Two-electron density-matrix bounds for isofulminic acid (HONC), (10e, 9o)

The model geometry is planar Cs, with these bond lengths in Å: N–O 1.31; C–N 1.17; O–H 0.94. Angles: O–N–C 180°, H–O–N 110°. H is the Coulomb Hamiltonian of 10 electrons in the 9 natural orbitals of a ¹A′ CASSCF/def2-SVP solution, with 6 inner orbitals (5 a′, 1 a″) kept full. This finite model is defined by its integrals in double precision, and its lower bounds say nothing about the continuum.

Orbitals (Cs labels; main atomic weights):
1 (a′): on C; C 2s 50%, C 2p 44%
2 (a′): σ(O–H); O 2p 64%, H 1s 25%
3 (a′): σ(N–O); O 2p 52%, N 2p 27%
4 (a′): in-plane π(C–N); N 2p 64%, C 2p 32%
5 (a″): π(C–N); N 2p 63%, C 2p 35%
6 (a″): π*(C–N); C 2p 62%, N 2p 32%
7 (a′): in-plane π*(C–N); C 2p 65%, N 2p 31%
8 (a′): σ*(N–O); O 2p 35%, N 2p 26%, N 2s 23%
9 (a′): σ*(O–H); H 1s 59%, O 2p 21%, non-valence 12%

The determinant Φ with occupations |222220000⟩ lies at −167.4943 hartree. E is H's lowest singlet eigenvalue, in millihartree (mEh) from there, and −E will be called the correlation energy. How closely does each positivity condition bound E, and what does it forbid?

Energy bounds are rounded outwards (lower ones down, upper ones up). The gaps and percentages that follow come from the printed numbers, and are rounded down where marked ≥.

⟨H⟩ is linear in the one- and two-electron density matrices (the moments), so its minimum under conditions that every state obeys is a lower bound, here certified in interval arithmetic. The minimizing moments are called the optimum. With annihilators a, occupations n = a†a and their total N, ⟨B†B⟩ ≥ 0 for any linear combination B of monomials aa (D), a†a† (Q) or a†a (G). For aaa (T1) or a†aa (T2), the three-electron terms cancel in ⟨B†B + BB†⟩ ≥ 0. The moments are spin-invariant, and obey the sum rules ⟨X(N − 10)⟩ = ⟨XS_z⟩ = 0 for X = 1 or a†a. So the 10 electrons form 15 singlet and 30 triplet pairs, and the 8 holes 10 and 18. The 990 distinct moments fill blocks of these sizes.
operators | A′ | A″
D, Q, spin 0 | 31 | 14
D, Q, spin 1 | 22 | 14
G, spin 0 | 53 | 28
G, spin 1 | 53 | 28
T1, spin 1/2 | 140 | 100
T1, spin 3/2 | 42 | 42
T2, spin 1/2 | 427 | 302
T2, spin 3/2 | 182 | 142

H couples Φ by V = 237 mEh to a function with occupations |222111100⟩ that lies Δ = 1280 above it, so those two alone reach about Δ/2 − √(V² + Δ²/4) = −42. Full CI (2,744 ¹A′ functions) gives a state Ψ with the leading weights |222220000⟩ 0.920, |222111100⟩ 0.019, |222202000⟩ 0.013, |222020200⟩ 0.013, |220220020⟩ 0.0079, |202220002⟩ 0.0057 and occupations 1.987, 1.981, 1.971, 1.948, 1.947, 0.059, 0.058, 0.031, 0.019. Ψ proves E ≤ −141.135 and is numerically exact, so a lower bound's gap to that is its own slack. Among cheaper upper bounds, CISD (133 functions) gives −131.8, CISDT (563 functions) gives −133.3 and CISDTQ (1,429 functions) gives −140.87.

In the ladder, Pauli caps each spin orbital at one electron. An eigenvalue is the least value of a condition's mean square over B with coefficients of norm 1, and the last column has those below −10⁻⁵ of the next two conditions, at each optimum.
conditions | E ≥ | gap | gap over −E | seconds | eigenvalues
D | −7462 | 7320.865 | 5187% | 0.4 | Q −4.0, G −20
D+Pauli | −5627 | 5485.865 | 3887% | 0.4 | Q −1.0, G −7.1
DQ | −1105 | 963.865 | 683% | 0.4 | G −2.2, T1 −0.43
DG | −175.6 | 34.465 | 24% | 0.5 | Q −0.059, T1 −0.060
DQG | −157.02 | 15.885 | 11% | 0.6 | T1 −0.0094, T2 −0.013
DQG+T1 | −147.35 | 6.215 | 4.4% | 1.3 | T2 −0.0040
DQG+T2 | −142.093 | 0.958 | 0.68% | 12 | T1 −0.00004
DQG+T1+T2 | −142.088 | 0.953 | 0.68% | 13 | –

D alone lets orbital 1 [on C] hold 4.91 electrons, and Pauli closes 25% of the D gap.

The D+Pauli optimum violates Q, for example on orbital 1 [on C]. For B = a†₁↑a†₁↓, B†B = (1−n₁↑)(1−n₁↓) = 1 − n₁↑ − n₁↓ + n₁↑n₁↓ has the mean 0.005 in Ψ, but −0.930 in that optimum. In all, Q closes 82% of the D+Pauli gap. Imposing this inequality alone gives E ≥ −5457, or 3.8% of the gain from Q.

The DQ optimum violates G, for example on orbitals 2 [σ(O–H)] and 6 [π*(C–N)]. For B = a†₂↑a₆↓, B†B = (1−n₂↑)n₆↓ = n₆↓ − n₂↑n₆↓ has the rounded mean 0.000 in Ψ, but −0.433 in that optimum. In all, G closes 98% of the DQ gap. Imposing this inequality alone gains next to nothing. All of G on these 2 orbitals gains next to nothing.

The DG optimum violates Q, for example on orbitals 1 [on C] and 7 [in-plane π*(C–N)]. Take B₁ = a†₇↑a†₇↓ and B₂ = a†₁↑a†₁↓.
rounded mean of | Ψ | DG
B₁†B₁ = (1−n₇↑)(1−n₇↓) = 1 − n₇↑ − n₇↓ + n₇↑n₇↓ | 0.959 | 0.955
B₂†B₂ = (1−n₁↑)(1−n₁↓) = 1 − n₁↑ − n₁↓ + n₁↑n₁↓ | 0.005 | 0.003
B₁†B₂ = a₇↓a₇↑a†₁↑a†₁↓ = a†₁↑a†₁↓a₇↓a₇↑ | −0.049 | −0.111
In the last column the cross term's size exceeds the Cauchy–Schwarz limit √(0.955×0.003) = 0.054. For B = B₁ + 6B₂, ⟨B†B⟩ = 0.955 + 36×0.003 − 12×0.111 = −0.269, against 0.551 in Ψ. In all, Q closes 54% of the DG gap. Imposing this 2×2 block alone gives E ≥ −175.2, or 2.2% of the gain from Q. All of Q on these 2 orbitals gives E ≥ −175.1, or 2.7% of that gain.

The DQG optimum violates T1, for example on orbitals 1 [on C], 3 [σ(N–O)], 5 [π(C–N)], 6 [π*(C–N)] and 8 [σ*(N–O)]. Take B₁ = a₅↑a₁↓a₁↑, B₂ = a₆↓a₆↑a₅↑ and B₃ = a₈↓a₆↑a₃↑, with {B₁†, B₃} = 0 (braces are anticommutators).
rounded mean of | Ψ | DQG
{B₁†, B₁} = n₁↑n₁↓n₅↑ + (1−n₁↑)(1−n₁↓)(1−n₅↑) = 1 − n₁↑ − n₁↓ − n₅↑ + n₁↑n₁↓ + n₁↑n₅↑ + n₁↓n₅↑ | 0.9662 | 0.9650
{B₂†, B₂} = n₅↑n₆↑n₆↓ + (1−n₅↑)(1−n₆↑)(1−n₆↓) | 0.0033 | 0.0039
{B₃†, B₃} = n₃↑n₆↑n₈↓ + (1−n₃↑)(1−n₆↑)(1−n₈↓) | 0.0046 | 0.0020
{B₁†, B₂} = [n₅↑ + (1−n₅↑)]a†₁↑a†₁↓a₆↓a₆↑ = a†₁↑a†₁↓a₆↓a₆↑ | −0.0469 | −0.0651
{B₂†, B₃} = [n₆↑ + (1−n₆↑)]a†₅↑a†₆↓a₈↓a₃↑ = a†₅↑a†₆↓a₈↓a₃↑ | −0.0007 | −0.0036
For B = B₁ + 10B₂ + 7B₃, the last column gives ⟨B†B + BB†⟩ = 0.9650 + 100×0.0039 + 49×0.0020 − 20×0.0651 − 140×0.0036 = −0.3530, against 0.4856 in Ψ. In all, T1 closes 61% of the DQG gap. Imposing this 3×3 block alone gives E ≥ −156.96, or 0.6% of the gain from T1. All of T1 on these 5 orbitals gives E ≥ −156.31, or 7.3% of that gain.

The DQG optimum violates T2, for example on orbitals 2 [σ(O–H)], 5 [π(C–N)], 6 [π*(C–N)] and 9 [σ*(O–H)]. Take B₁ = a†₉↓a₉↑a₅↑ and B₂ = a†₆↓a₉↑a₂↑.
rounded mean of | Ψ | DQG
{B₁†, B₁} = n₅↑n₉↑(1−n₉↓) + (1−n₅↑)(1−n₉↑)n₉↓ = n₉↓ + n₅↑n₉↑ − n₅↑n₉↓ − n₉↑n₉↓ | 0.0019 | 0.0009
{B₂†, B₂} = n₂↑(1−n₆↓)n₉↑ + (1−n₂↑)n₆↓(1−n₉↑) | 0.0011 | −0.0002
{B₁†, B₂} = −[n₉↑ + (1−n₉↑)]a†₅↑a†₆↓a₉↓a₂↑ = −a†₅↑a†₆↓a₉↓a₂↑ | 0.0000 | −0.0026
The last column's −0.0002 for B₂ is already impossible, and the cross term makes it worse. For B = B₁ + B₂, ⟨B†B + BB†⟩ = 0.0009 − 0.0002 − 2×0.0026 = −0.0045, against 0.0030 in Ψ. In all, T2 closes 94% of the DQG gap. Imposing this 2×2 block alone gives E ≥ −156.99, or 0.2% of the gain from T2. All of T2 on these 4 orbitals gives E ≥ −156.97, or 0.3% of that gain.

The DQG+T1 optimum violates T2, for example on orbitals 3 [σ(N–O)], 4 [in-plane π(C–N)], 5 [π(C–N)], 6 [π*(C–N)] and 8 [σ*(N–O)]. Take B₁ = a†₈↓a₆↑a₃↑, B₂ = a†₄↓a₅↑a₄↑ and B₃ = a†₆↓a₆↑a₅↑, with {B₁†, B₂} = 0.
rounded mean of | Ψ | DQG+T1
{B₁†, B₁} = n₃↑n₆↑(1−n₈↓) + (1−n₃↑)(1−n₆↑)n₈↓ = n₈↓ + n₃↑n₆↑ − n₃↑n₈↓ − n₆↑n₈↓ | 0.03663 | 0.03626
{B₂†, B₂} = n₄↑(1−n₄↓)n₅↑ + (1−n₄↑)n₄↓(1−n₅↑) | 0.00795 | 0.00882
{B₃†, B₃} = n₅↑n₆↑(1−n₆↓) + (1−n₅↑)(1−n₆↑)n₆↓ | 0.00210 | 0.00228
{B₁†, B₃} = −[n₆↑ + (1−n₆↑)]a†₃↑a†₆↓a₈↓a₅↑ = −a†₃↑a†₆↓a₈↓a₅↑ | 0.00486 | 0.00697
{B₂†, B₃} = −[n₅↑ + (1−n₅↑)]a†₄↑a†₆↓a₆↑a₄↓ = −a†₄↑a†₆↓a₆↑a₄↓ | −0.00259 | −0.00333
For B = B₁ − 2B₂ − 5B₃, the last column gives ⟨B†B + BB†⟩ = 0.03626 + 4×0.00882 + 25×0.00228 − 10×0.00697 − 20×0.00333 = −0.00776, against 0.02053 in Ψ. In all, T2 closes 85% of the DQG+T1 gap. Imposing this 3×3 block alone gains next to nothing. All of T2 on these 5 orbitals gives E ≥ −147.32, or 0.6% of the gain from T2.

The optima's moments, here and above, are uncertified. In this selection, n with no arrow counts both spins, and S is an orbital's spin.
rounded mean of | Ψ | DQG+T1+T2 | DQG+T1 | DQG | DQ
n₁ | 1.987 | 1.987 | 1.983 | 1.978 | 1.176
n₂ | 1.981 | 1.980 | 1.979 | 1.978 | 1.202
n₃ | 1.971 | 1.971 | 1.971 | 1.967 | 1.339
n₄ | 1.948 | 1.946 | 1.942 | 1.939 | 1.596
n₅ | 1.947 | 1.945 | 1.941 | 1.938 | 1.448
n₆ | 0.059 | 0.060 | 0.065 | 0.071 | 0.796
n₇ | 0.058 | 0.060 | 0.064 | 0.070 | 0.798
n₈ | 0.031 | 0.031 | 0.035 | 0.037 | 0.820
n₉ | 0.019 | 0.019 | 0.021 | 0.022 | 0.824
a†₆↑a†₆↓a₅↓a₅↑ | −0.118 | −0.119 | −0.121 | −0.124 | −0.142
a†₇↑a†₇↓a₄↓a₄↑ | −0.114 | −0.116 | −0.117 | −0.121 | −0.143
a†₈↑a†₈↓a₃↓a₃↑ | −0.091 | −0.092 | −0.094 | −0.098 | −0.080
S₅·S₆ | −0.014 | −0.014 | −0.016 | −0.015 | −0.004
S₄·S₇ | −0.014 | −0.014 | −0.016 | −0.014 | 0.000

So −142.088 ≤ E ≤ −141.135. CISD provably holds at least 131.8/157.02 ≥ 83.9% of the correlation energy by DQG, and 131.8/142.088 ≥ 92.7% by DQG+T1+T2.